A particle in a polyomino of 13 squares with three partitions

A B C · ·
D E F G H
I J K L M

A to M are unit squares. Walls of zero thickness stand between B and C, between I and J and between K and L. Bound the lowest eigenvalue λ of the continuum −∇² in the lettered region, with ψ = 0 on its walls. How much does λ rise when one square is removed?

Bounds, including those on each rise, are rounded outwards (lower ones down, upper ones up). Gaps and rises come from the printed bounds.

Enlarging the region lowers λ, so the enclosing 5×3 box gives λ ≥ π²(1/25 + 1/9) ≥ 1.491. Rounding it into a disc of the same area 13 also lowers it (Faber–Krahn), so λ ≥ 2.4048²π/13 ≥ 1.397. Along a wall-to-wall chord of length ℓ, the kinetic energy is at least π²/ℓ² per unit probability. Summed over the axis-parallel chords through a point, 1/ℓ² is 1/25 + 1/9 = 34/225 in D, E and F; 1/25 + 1/4 = 29/100 in G and H; 1/9 + 1/4 = 13/36 in A, B, J and K; 1/4 + 1/4 = 1/2 in L and M; 1/9 + 1 = 10/9 in C and I. So λ ≥ 34π²/225 ≥ 1.491.

The inscribed 2×2 rectangle ABDE gives λ ≤ π²/2 ≤ 4.935. A better trial state mixes the normalized ground states of four rectangles, each extended by zero: u₁ on ABDE (2×2, level 4.935), u₂ on EFJK (2×2, level 4.935), u₃ on DEFGH (5×1, level 10.27) and u₄ on BEJ (1×3, level 10.97). Where they overlap, (∫uᵢuⱼ, ∫∇uᵢ·∇uⱼ) is (0.101, −0.500) for u₁u₂; (0.273, 0.784) for u₁u₃; (0.486, 1.74) for u₁u₄ and u₂u₄; (0.442, 1.27) for u₂u₃; (0.326, 0.488) for u₃u₄. These are rounded to the safe side, and ψ = 10u₁ + 10u₂ + u₃ + u₄ has ∫ψ² ≥ 256.592 and ∫|∇ψ|² ≤ 1019.896, so λ ≤ 3.975.

Hersch's method gives each shared edge its own number p, and adds p∫ψ² over that edge to the energy on one side and −p∫ψ² on the other, which changes nothing in total. Each square then separates into intervals with these Robin coefficients at their ends (∞ at walls), and λ is at least the lowest square's level. The table gives each interval's two coefficients and its ground state, with rounded constants and coordinates measured within the square, and adds up the exact levels, each rounded down.

square | x ends: ground state | y ends: ground state | level ≥
A | (∞, −0.5): sin(1.17x) | (−0.5, ∞): sin(1.17(1−y)) | 1.358 + 1.358 = 2.716
B | (0.5, ∞): sin(1.84(1−x)) | (−1.2, ∞): sinh(0.790(1−y)) | 3.373 − 0.625 = 2.748
C | (∞, ∞): sin(πx) | (−2.7, ∞): sinh(2.67(1−y)) | 9.869 − 7.153 = 2.716
D | (∞, −0.7): sin(0.921x) | (2.7, 0.5): sin(1.42y + 0.49) | 0.847 + 2.026 = 2.873
E | (0.7, 0.3): cos(0.945x − 0.64) | (1, 1.2): cos(1.36y − 0.63) | 0.892 + 1.844 = 2.736
F | (−0.3, 1.3): sin(0.674(1−x) + 0.48) | (0.7, 2.7): sin(1.50(1−y) + 0.51) | 0.453 + 2.250 = 2.703
G | (−1.3, 0.7): cosh(1.36(1−x) + 0.57) | (1.4, ∞): sin(2.15(1−y)) | −1.840 + 4.615 = 2.775
H | (−0.7, ∞): sin(0.921(1−x)) | (−0.2, ∞): sin(1.43(1−y)) | 0.847 + 2.050 = 2.897
I | (∞, ∞): sin(πx) | (∞, −2.7): sinh(2.67y) | 9.869 − 7.153 = 2.716
J | (∞, 0.2): sin(1.69x) | (∞, −1): y | 2.851
K | (−0.2, ∞): sin(1.43(1−x)) | (∞, −0.7): sin(0.921y) | 2.050 + 0.847 = 2.897
L | (∞, 1): sin(2.03x) | (∞, −1.4): sinh(1.14y) | 4.115 − 1.301 = 2.814
M | (−1, ∞): (1−x) | (∞, 0.2): sin(1.69y) | 2.851

Hence λ ≥ 2.703, set by F. Subdividing tightens this. Each row below uses the optimal p on its grid for the lower bound, and Rayleigh–Ritz with piecewise biquadratic functions for the upper one. Graded parts grow as 1:3:5:… from both ends.

parts per side | numbers p | functions | lower | upper | gap/upper | time
1 | 15 | 31 | 2.769 | 3.458 | 20% | 5 ms
2 equal | 82 | 165 | 2.925 | 3.369 | 13% | 10 ms
4 equal | 372 | 745 | 3.069 | 3.316 | 7.4% | 30 ms
8 equal | 1576 | 3153 | 3.159 | 3.290 | 4.0% | 90 ms
8 graded | 1576 | 3153 | 3.213 | 3.270 | 1.7% | 0.1 s
16 graded | 6480 | 12961 | 3.246 | 3.265 | 0.58% | 0.5 s

The certificate's 2.703 closes 68% of the gap between the chords' 1.491 and the upper bound 3.265.

Removing a square can only raise λ. The same method encloses the new level, here for seven of the squares, favouring the well-occupied ones, beside the (uncertified) probability that each held before. Rises are measured from [3.246, 3.265].

removed | probability | lower | upper | rise
B | 7.7% | 3.947 | 3.973 | 20% to 23%
D, which cuts off I | 10% | 3.898 | 3.927 | 19% to 21%
E, which cuts off ABDI | 36% | 4.593 | 4.607 | 40% to 42%
F, which cuts off C and GHLM | 19% | 4.385 | 4.401 | 34% to 36%
G, which cuts off HLM | 1.7% | 3.393 | 3.419 | 3.9% to 5.4%
J | 9.6% | 4.314 | 4.336 | 32% to 34%
L | 0.4% | 3.273 | 3.301 | 0.24% to 1.7%